Sharing out the kinetic energy in Be₂H₄¹¹⁺ as a piece of the face-centred cubic lattice

Nuclei 1–6, of charges 1, 4, 1, 1, 1, 4, are fixed at (0,2,0), (1,0,1), (1,1,0), (1,3,0), (2,2,0) and (3,2,1), in units of 0.6/√2. An electron in ℝ³, at distances r₁, …, r₆ from them, has H = −½Δ − 1/r₁ − 4/r₂ − 1/r₃ − 1/r₄ − 1/r₅ − 4/r₆ in atomic units. How well do fragments of fewer than 6 nuclei bound its ground energy E from below?

Bounds are rounded outwards (lower ones down, upper ones up). Gaps, and the percentages of them closed, come from the printed bounds.

The point group Cs makes the sites within {1,4}, {2,6} and {3,5} equivalent. The distances are
site | to 1 | to 2 | to 3 | to 4 | to 5 | to 6
1 | 0 | 1.04 | 0.6 | 0.6 | 0.849 | 1.34
2 | 1.04 | 0 | 0.6 | 1.34 | 1.04 | 1.2
3 | 0.6 | 0.6 | 0 | 0.849 | 0.6 | 1.04

If H is an average of Hamiltonians with charges on fewer sites, E is at least the average of their ground energies, since H's ground state is a trial state for each of these fragments. If each fragment's weight is shared among its images under Cs, it's enough to match the total charges 2 on {1,4}, 8 on {2,6} and 2 on {3,5}. Single atoms do best with charge 12 each and the weights 1/6, 2/3 and 1/6, which gives E ≥ −72. For more sites, a search with linear programs picks weights, and charges in steps of 0.5. Beyond pairs it skips some sets of sites, favouring the most spread out. Pairs are certified in spheroidal coordinates, larger fragments by Birman–Schwinger.

With nearest-neighbour pairs:
−½Δ − 9/r₁ − 9/r₄ (sites 0.6 apart) ≥ −57.00, weight 1/9
−½Δ − 9/r₂ − 2/r₃ (sites 0.6 apart) ≥ −43.85, weight 4/9
−½Δ − 9/r₂ − 2.5/r₃ ≥ −44.69, weight 4/9
The charges add up: (1/9)(18) = 2 on {1,4}; (4/9)(9) + (4/9)(9) = 8 on {2,6}; (4/9)(2) + (4/9)(2.5) = 2 on {3,5}. So E ≥ −(1/9)(57.00) − (4/9)(43.85) − (4/9)(44.69) ≥ −45.69.

With all pairs:
−½Δ − 6/r₁ − 6/r₆ (sites 1.34 apart) ≥ −22.57, weight 1/3
−½Δ − 6/r₂ − 6/r₅ (sites 1.04 apart) ≥ −24.14, weight 1/3
−½Δ − 6/r₂ − 6/r₆ (sites 1.2 apart) ≥ −23.18, weight 1/3
The charges add up: (1/3)(6) = 2 on {1,4}; (1/3)(6) + (1/3)(6) + (1/3)(12) = 8 on {2,6}; (1/3)(6) = 2 on {3,5}. So E ≥ −(1/3)(22.57) − (1/3)(24.14) − (1/3)(23.18) ≥ −23.30.

With triples:
−½Δ − 4/r₁ − 4.5/r₂ − 4.5/r₅ (sites 1.04, 0.849, 1.04 apart) ≥ −20.20, weight 1/25
−½Δ − 4/r₁ − 4/r₂ − 4/r₆ (sites 1.04, 1.34, 1.2 apart) ≥ −16.01, weight 23/50
−½Δ − 3.5/r₂ − 3.5/r₃ − 4.5/r₆ (sites 0.6, 1.2, 1.04 apart) ≥ −17.70, weight 9/25
−½Δ − 4/r₂ − 4/r₃ − 5/r₆ ≥ −21.09, weight 7/50
The charges add up: (1/25)(4) + (23/50)(4) = 2 on {1,4}; (1/25)(4.5) + (23/50)(8) + (9/25)(8) + (7/50)(9) = 8 on {2,6}; (1/25)(4.5) + (9/25)(3.5) + (7/50)(4) = 2 on {3,5}. So E ≥ −(1/25)(20.20) − (23/50)(16.01) − (9/25)(17.70) − (7/50)(21.09) ≥ −17.50.

With quadruples:
−½Δ − 3/r₁ − 4/r₂ − 1/r₅ − 4/r₆ (sites 1.04, 0.849, 1.34, 1.04, 1.2, 0.6 apart) ≥ −16.10, weight 1/5
−½Δ − 3.5/r₁ − 4/r₂ − 1.5/r₅ − 4/r₆ ≥ −17.46, weight 2/5
−½Δ − 4/r₂ − 1.5/r₃ − 1.5/r₅ − 4/r₆ (sites 0.6, 1.04, 1.2, 0.6, 1.04, 0.6 apart) ≥ −16.22, weight 2/5
The charges add up: (1/5)(3) + (2/5)(3.5) = 2 on {1,4}; (1/5)(8) + (2/5)(8) + (2/5)(8) = 8 on {2,6}; (1/5)(1) + (2/5)(1.5) + (2/5)(3) = 2 on {3,5}. So E ≥ −(1/5)(16.10) − (2/5)(17.46) − (2/5)(16.22) ≥ −16.70.

All 6 nuclei together, with 10 Sturmian shells each, give −16.63 ≤ E ≤ −16.42 in 1.6 s. Gaps are measured from −16.42.
fragments | site sets tried | lower | gap/(−E) | previous gap closed | added time
atoms | 3 | −72 | 338% | – | –
nearest-neighbour pairs | 4 | −45.69 | 178% | 47% | 0.8 s
all pairs | 9 | −23.30 | 42% | 76% | 0.5 s
triples | 8 | −17.50 | 6.6% | 84% | 16 s
quadruples | 8 | −16.70 | 1.7% | 74% | 29 s
About 23% of the last gap is slack in the fragments' own floors, judging by uncertified energies.

By weight, the chosen pairs are 1.19 apart, against 0.889 over all 15 pairs. Searching again without one pair and its equivalents takes −23.30 to −35.43 for {2,6}, −24.09 for {2,5} and −23.82 for {1,6}. The pair bound lets each fragment choose its own state, with these uncertified moments:
state | ⟨−½Δ⟩ | ⟨1/r⟩ at 1,4 | ⟨1/r⟩ at 2,6 | ⟨1/r⟩ at 3,5
{1,6}, charges 6, 6 | 17.5 | 3.34 | 3.34 | –
{2,5}, charges 6, 6 | 16.7 | – | 3.40 | 3.40
{2,6}, charges 6, 6 | 17.2 | – | 3.37 | –
all 6 | 6.5 | 0.984 | 2.23 | 1.59
On average they pay 17.1 of kinetic energy for 40.4 of attraction, where the real state pays 6.5 for 22.9.

The nuclei repel by at least 57.04, so the −45.69 from nearest-neighbour pairs, unlike the atoms' bound, puts this geometry above −8, the energy of Be³⁺ and 5 distant bare nuclei.